Lowest energy at 1 flux quantum per cell in an oblique lattice with plane group p2

A spinless charge in the infinite plane has H = (−i∇ − A)² + V, with

V = 0.1 C₁ − 0.1 C₂
C₁ = cos x
C₂ = cos y

The coordinates are the phases bᵢ·r of the cell's reciprocal basis, so ∇² = ∂x² + 0.5∂x∂y + 1.5∂y², with energies in units of ħ²b₁²/2m. Reciprocal vectors G = (h, j) have integer entries, and |G|² = h² + 0.5hj + 1.5j². Lengths are in units of 1/b₁. The field B = curl A is uniform, and B times the cell's area is 2π × 1. Bound the bottom E₀ of the spectrum.

Bounds are rounded outwards (lower ones down, upper ones up) unless marked ≈, and the factors exp(−X/2) and √(1 − exp(−X)) below are rounded up. Percentages come from the printed numbers.

The cell's area is 4π²/√1.4375, so B ≈ 0.19082007, and without V the Landau levels are (2n + 1)B. Term by term, V ≥ v = −(0.1×1 + 0.1×1) = −0.2. Hence E₀ ≥ B + v ≥ −0.0092. By the diamagnetic inequality, E₀ is also at least its value with no field, which plane waves put above −0.0084. To mix the two, let K = (−i∇ − A)² ≥ B and write H = 0.8K + (0.2K + V). The bracket is at least the bottom of −0.2∇² + V, which plane waves put above −0.0388. So E₀ ≥ 0.8B − 0.0388 ≥ 0.1138, better than either.

Let P project on the lowest Landau level. It turns a wave exp(iG·r) into exp(−X/2) times a unitary, with X = |G|²/2B. These are the waves of V and V²:

wave | G² | sum of coefficients' sizes ≤ | X | exp(−X/2) ≤
C₁ | 1 | 1 | 2.62 | 0.270
C₂ | 1.5 | 1 | 3.93 | 0.141
C₃ = cos(x − y) | 2 | 1 | 5.24 | 0.073
C₄ = cos(x + y) | 3 | 1 | 7.86 | 0.020
C₅ = cos 2x | 4 | 1 | 10.5 | 0.006
C₆ = cos 2y | 6 | 1 | 15.7 | 0.001

So ‖PVP‖ ≤ 0.1×0.27 + 0.1×0.141 = 0.0411. Each wave leaks out of the level with amplitude √(1 − exp(−X)), so the squared coupling to higher levels is at most (0.1×0.963 + 0.1×0.991)² ≤ 0.0382. It's also at most ‖PV²P‖, and
V² = 0.01 − 0.01 C₃ − 0.01 C₄ + 0.005 C₅ + 0.005 C₆
makes that at most 0.01 + 0.01×0.073 + 0.01×0.02 + 0.005×0.006 + 0.005×0.001 ≤ 0.0110. The two blocks of H are at least B − 0.0411 ≥ 0.14972 and 3B + v ≥ 0.37246. The 2×2 matrix with that diagonal and squared coupling 0.011 gives E₀ ≥ 0.1081, which is no improvement. From above, the level's Gaussian state damps each wave by exp(−X). Centred at (1, 0)π, where C₁ ≈ −1.00 and C₂ ≈ 1.00, it gives E₀ ≤ 0.1816.

The unitaries for (1, 0) and (0, 1) commute up to exp(±2πi × 1), so they reduce to plain phases exp(iθ₁) and exp(iθ₂). Now let P keep N levels. At each θ, Ritz's method gives an upper bound. Any E < (2N + 1)B + v is a lower one if no eigenvalue falls below it on subtracting [PV²P − (PVP)²]/[(2N + 1)B + v − E] (Schur). The best state's energy is stationary in θ, so a grid of half-spacing δ misses it by at most ½Σ|V(G)|(|h| + |j|)²δ² ≈ 0.100δ², an allowance that the lower bounds include.

N | (2N + 1)B + v | E₀ ≥ | E₀ ≤ | width/(B − E₀) | allowance for θ | time
1 | 0.37 | 0.1200 | 0.1499 | 65% | 0.00034 | 0.7 s
2 | 0.75 | 0.1374 | 0.1499 | 27% | 0.00034 | 0.3 s
4 | 1.52 | 0.1441 | 0.1493 | 11% | 3.8×10⁻⁵ | 0.2 s
8 | 3.04 | 0.14499 | 0.14511 | 0.26% | 4.2×10⁻⁶ | 0.3 s
32 | 12.20 | 0.1450083 | 0.1450126 | 0.0094% | 4.2×10⁻⁶ | 0.6 s

So 0.1450083 ≤ E₀ ≤ 0.1450126, and the lattice lowers the energy by between 0.0458074 and 0.0458118. The lowest level's upper bound alone finds 89% of the proved 0.0458074. At other fields:

flux quanta | B | E₀ | B − E₀
0 | 0 | [−0.0084, −0.0083] | [0.0083, 0.0084]
1 | 0.19082007 | [0.1450083, 0.1450126] | [0.0458074, 0.0458118]
2 | 0.38164 | [0.3138, 0.3140] | [0.0676, 0.0679]